An image state outside a metal in a pressing field

The image charge is 1, and its plane lies β = 1 behind the wall, so v = 0.25/(z + 1). In atomic units H = −½ d²/dz² + V on the continuum z > 0, with a hard wall at 0 and V = −v + 0.002z. Enclose E, the lowest level.

Bounds are rounded outwards (lower ones down, upper ones up), and coefficients so as to lower each tangent and raise the parabola. Gaps and percentages come from the printed numbers.

Near 0, v ≈ 0.25 − 0.25z, and far out v ≈ 0.25/z − 0.25/z². Since V ≥ −0.25/z, the Coulomb level with no nodes, n = 1, gives E ≥ −0.25²/(2·1²) = −1/32. V is convex in 1/z, so it lies above its tangent at z = 4.7, 0.0111 − 0.2142/z. Hence E ≥ 0.0111 − 0.2142²/(2·1²) ≥ −0.01185. V is concave in z², so it lies below the parabola −0.03547 + 0.0003746z² that touches at z = 7.4. Its frequency is ω = √0.0007492, so E ≤ −0.03547 + 1.5ω ≤ 0.00559.

The positive function ψ = z (z + 7.3)^(2.044) exp(−0.366z) has
  Hψ/ψ = V − 0.066978 + 0.086/z + 1.028104/(z + 7.3) − 1.066968/(z + 7.3)².
Interval arithmetic shows that this exceeds −0.0055 everywhere, so by Barta's theorem E does too.
Some values, each from the unrounded v:
z | z·v | V | tangent | parabola | Hψ/ψ
0.2 | 0.0417 | −0.208 | −1.06 | −0.0355 | 0.273
0.7 | 0.103 | −0.146 | −0.295 | −0.0353 | 0.0221
2 | 0.167 | −0.0793 | −0.0960 | −0.0340 | −0.00510
3 | 0.188 | −0.0565 | −0.0603 | −0.0321 | −0.00505
5 | 0.208 | −0.0317 | −0.0317 | −0.0261 | −0.00491
7 | 0.219 | −0.0173 | −0.0195 | −0.0171 | −0.00526
10 | 0.227 | −0.00273 | −0.0103 | 0.00199 | −0.00524
20 | 0.238 | 0.0281 | 3.90e-4 | 0.114 | 0.00165
30 | 0.242 | 0.0519 | 0.00396 | 0.302 | 0.0146

Temple's E ≥ ⟨H⟩ − variance/(ρ − ⟨H⟩) needs a floor ρ under all but one level. The tangent at z = 10, with n = 2, gives 0.03793 − 0.4067²/(2·2²) ≥ 0.01725. That is used as ρ. The trial φ = z (1 + 0.33z)exp(−0.33z) has Hφ = z (0.16335 − 0.0179685z)exp(−0.33z) + Vφ, so ⟨H⟩ ≈ 0.023336 − 0.040959 + 0.012987 = −0.004636, the first term being kinetic, with variance 6.34e-6. Subtracting 6.34e-6/0.0219 gives E ≥ −0.00493.

Lehmann's and Ritz's bounds from z (1 + αz)exp(−αz), with a geometric sequence of α chosen afresh in each row. The moments (uncertified) are Ritz's, and the variance is that of the mixture with the highest Temple bound. Gaps are relative to the last ⟨v⟩.
functions | first α | ratio | ⟨z⟩ | ⟨v⟩ | variance | lower | upper | gap/⟨v⟩ | seconds, given the α
1 | 0.33 | – | 6.49 | 0.0410 | 6.3e-6 | −0.00493 | −0.00463 | 0.0074 | 0.008
2 | 0.33 | 3 | 6.50 | 0.0409 | 3.6e-6 | −0.00480 | −0.00463 | 0.0042 | 0.009
3 | 0.39 | 1.2 | 6.55 | 0.0405 | 4.0e-7 | −0.004682 | −0.004665 | 4.2e-4 | 0.01
5 | 0.4 | 1.2 | 6.57 | 0.0405 | 1.3e-8 | −0.00466836 | −0.00466777 | 1.5e-5 | 0.02
8 | 0.2 | 1.3 | 6.57 | 0.0405 | 2.3e-9 | −0.00466793 | −0.00466781 | 3.0e-6 | 0.02
12 | 0.2 | 1.2 | 6.57 | 0.0405 | 7.3e-11 | −0.0046678263 | −0.0046678229 | 8.4e-8 | 0.03

So −0.0046678263 ≤ E ≤ −0.0046678229. Half of the variance comes from z < 2.2 with one function, and from z < 1.8 with 12. Relative to ⟨v⟩, the earlier lower bounds fall short of the best upper one by 66% (Coulomb), 18% (tangent) and 2.1% (Barta).

Varying the pressing field:
the pressing field | tangent | parabola | lower | upper
0.0007 | −0.01821 | −0.0048 | −0.013772 | −0.013771
0.0014 | −0.01473 | 0.00101 | −0.008714 | −0.008713
0.002 | −0.01185 | 0.00559 | −0.004668 | −0.004667
0.0028 | −0.00819 | 0.01132 | 0.000427 | 0.000428
0.0056 | 0.00358 | 0.02914 | 0.016515 | 0.016516